Gap of a valence-bond solid of spins 3/2, 1 and 2

An infinite chain repeats the sites A, B, C, D, E, of spins 3/2, 1, 3/2, 2, 2. H = Σhᵢ has 3P(5/2) on AB, 3P(5/2) on BC, P(5/2) + P(7/2) on CD, 2P(3) + 2P(4) on DE and 2P(5/2) + 2P(7/2) on EA, where P(J) projects two neighbours on total spin J. Bound the bulk gap Δ.

All bounds are rounded outwards (lower ones down, upper ones up). The percentage width comes from the printed bounds, as does the percentage after “at least”, which is rounded down.

The ground state Ω has n = 1, 1, 2, 2, 2 spin-½ singlets on AB, BC, CD, DE, EA, which caps J at 3/2, 3/2, 3/2, 2, 3/2, and is unique by the AKLT argument. With x = Sᵢ·Sᵢ₊₁:
AB, BC: J = 1/2, 3/2, 5/2 has x = −5/2, −1, 3/2, so h = 3(2x + 5)(x + 1)/20
CD: J = 1/2, 3/2, 5/2, 7/2 has x = −9/2, −3, −1/2, 3, so h = −(2x + 9)(x + 3)(x − 4)/90
DE: J = 0, 1, 2, 3, 4 has x = −6, −5, −3, 0, 4, so h = −(x + 6)(x + 5)(x + 3)(3x − 14)/630
EA: J = 1/2, 3/2, 5/2, 7/2 has x = −9/2, −3, −1/2, 3, so h = −(2x + 9)(x + 3)(x − 4)/45

Upper bounds. The single mode ΣuᵢSᵢᶻΩ is orthogonal to Ω. Sᵢᶻ raises a bond's total spin J by at most 1, so the bond costs K|uᵢ − uᵢ₊₁|², with K the product of the top J's probability, the mean squared matrix element and the first penalty. Correlations are ⟨SᵢᶻSⱼᶻ⟩ = (Sᵢ+1)(Sⱼ+1)/3 times −n/(n+2) for each bond between.
bond | J: probability | squared element | K | −n/(n+2)
AB | 1/2: 4/9, 3/2: 5/9 | 3/2 → 5/2: 3/10 | 1/2 | −1/3
BC | 1/2: 4/9, 3/2: 5/9 | 3/2 → 5/2: 3/10 | 1/2 | −1/3
CD | 1/2: 1/2, 3/2: 1/2 | 3/2 → 5/2: 7/10 | 7/20 | −1/2
DE | 0: 1/5, 1: 9/20, 2: 7/20 | 2 → 3: 4/5 | 14/25 | −1/2
EA | 1/2: 1/2, 3/2: 1/2 | 3/2 → 5/2: 7/10 | 7/10 | −1/2
For uᵢ = (−1)ⁱ a cell has energy 261/25 and squared norm 5264/213, so Δ ≤ 0.423. Multiplying uᵢ by 2, −1, 2, 3, 0 on A, B, C, D, E changes these to 1759/100 and 10898/213, so Δ ≤ 0.344. Optimizing a plane wave that alters Ω's matrix-product tensors on 1, 2, 3 sites (21, 79, 273 parameters, 0.2 s) gives Δ ≤ 0.343, 0.300, 0.296 at a phase per cell of π. On 2 sites, waves with Sᶻ = 0, 1, 2 give 0.300, 0.300, 0.809.

On three sites the penalized spins of the two bonds overlap by 6j symbols. The lowest sectors of h₁ + h₂ with several states in which both bonds can be penalized:
sites | total spin | bond spins | overlaps | least nonzero level
ABC | 1 | 5/2 × 5/2 | [[1/10]] | 27/10
ABC | 2 | 5/2 × 5/2 | [[3/10]] | 21/10
ABC | 3 | 5/2 × 5/2 | [[3/5]] | 6/5
BCD | 3/2 | 5/2 × 5/2 | [[3/10]] | 100E² − 400E + 273 = 0, E = (20 − √127)/10
BCD | 5/2 | 5/2 × 5/2,7/2 | [[6√14/35,1/√35]] | (E − 1)(25E² − 100E + 42) = 0, E = (10 − √58)/5
BCD | 7/2 | 5/2 × 5/2,7/2 | [[3√105/35,2√70/35]] | 1
CDE | 3/2 | 5/2,7/2 × 3 | [[3√21/35], [√7/35]] | (E − 1)(25E² − 75E + 42) = 0, E = (15 − √57)/10
CDE | 5/2 | 5/2,7/2 × 3,4 | [[13√14/70,3√30/70], [3√42/70,√10/70]] | 875E⁴ − 5250E³ + 10295E² − 7260E + 1344 = 0, E = 0.2832
CDE | 7/2 | 5/2,7/2 × 3,4 | [[2√105/35,4/7], [√70/14,√6/14]] | (E − 3)(35E² − 105E + 66) = 0, E = 0.8964
DEA | 3/2 | 3 × 5/2,7/2 | [[3√21/35,√7/35]] | 6/5
DEA | 5/2 | 3,4 × 5/2,7/2 | [[13√14/70,3√42/70], [3√30/70,√10/70]] | 875E⁴ − 7000E³ + 18840E² − 19360E + 5376 = 0, E = 0.4312
DEA | 7/2 | 3,4 × 5/2,7/2 | [[2√105/35,√70/14], [4/7,√6/14]] | (E − 4)(35E² − 140E + 132) = 0, E = (70 − 2√70)/35
EAB | 3/2 | 5/2 × 5/2 | [[3/10]] | 50E² − 250E + 273 = 0, E = (25 − √79)/10
EAB | 5/2 | 5/2,7/2 × 5/2 | [[6√14/35], [1/√35]] | 4/5
EAB | 7/2 | 5/2,7/2 × 5/2 | [[3√105/35], [2√70/35]] | 2
Over all sectors, listed or not, the nonzero levels are at least 6/5 on ABC; 0.4768 on BCD; 0.2832 on CDE; 0.4311 on DEA; 4/5 on EAB. As H² ≥ Σ(hᵢ + hᵢ₊₁)² − Σhᵢ², and h² is at most its largest weight times h, H² ≥ γH holds with γ, set by BC, equal to 6/5 + 0.4768 − 3, which is not positive.

Lower bounds. Let εₘ be the least nonzero level of m consecutive terms with open ends. Terms more than 1 apart commute, so their products are ≥ 0, and ‖h‖ ≤ 3. Squaring the block and adding its translates, as Knabe did, then gives Δ ≥ (mεₘ − 3)/(m − 1), which no length below makes positive. More flexibly, a semidefinite program makes Σᵢⱼhᵢhⱼ/(m − |i − j|) − γΣhᵢ/m + Y⊗1 − 1⊗Y ≥ 0 on the block, where Y acts on the excited states of m − 1 terms, within each total spin. Over all translates Y cancels and only distant products are missing, so H² ≥ γH and Δ ≥ γ.
m | largest matrix | εₘ ≥ | its total spin and sites | unknowns in Y | γ | seconds
2 | 4 | 0.2832 | 5/2, CDE | 8 | fails (≈ −0.77) | 0.08
3 | 13 | 0.2887 | 3/2, BCDE | 92 | 0.155 | 0.4
4 | 36 | 0.3029 | 3, ABCDE | 1012 | 0.272 | 1
5 | 147 | 0.3043 | 1, EABCDE | – | not run | 0.4

What mattered at m = 4. Each version of that inequality is limited by a worst block state (uncertified), whose products at distance 0, 1, … add up to about the best γ, in units of its energy. With Y = 0 it has 5, 36, 38, 21% of its energy on successive terms, whereas Y forces equal shares, on average over where the block starts.
version | % of its energy in the leading parts of h | products by distance | γ
Y = 0 | DE(3): 37, CD(5/2): 35, EA(5/2): 19, BC(5/2): 5, the rest: 4 | 1.685, −1.964, 0.228, 0.003 | none
no products beyond distance 1 | CD(5/2): 27, DE(3): 26, EA(5/2): 25, AB(5/2): 10, the rest: 12 | 1.878, −2.007 | none
full | CD(5/2): 45, DE(3): 27, EA(5/2): 16, BC(5/2): 6, the rest: 6 | 1.634, −1.540, 0.170, 0.008 | 0.272

So 0.272 ≤ Δ ≤ 0.296, a width of 8.1% of the upper bound. The bound from the best explicit u above is too high by at least 16%.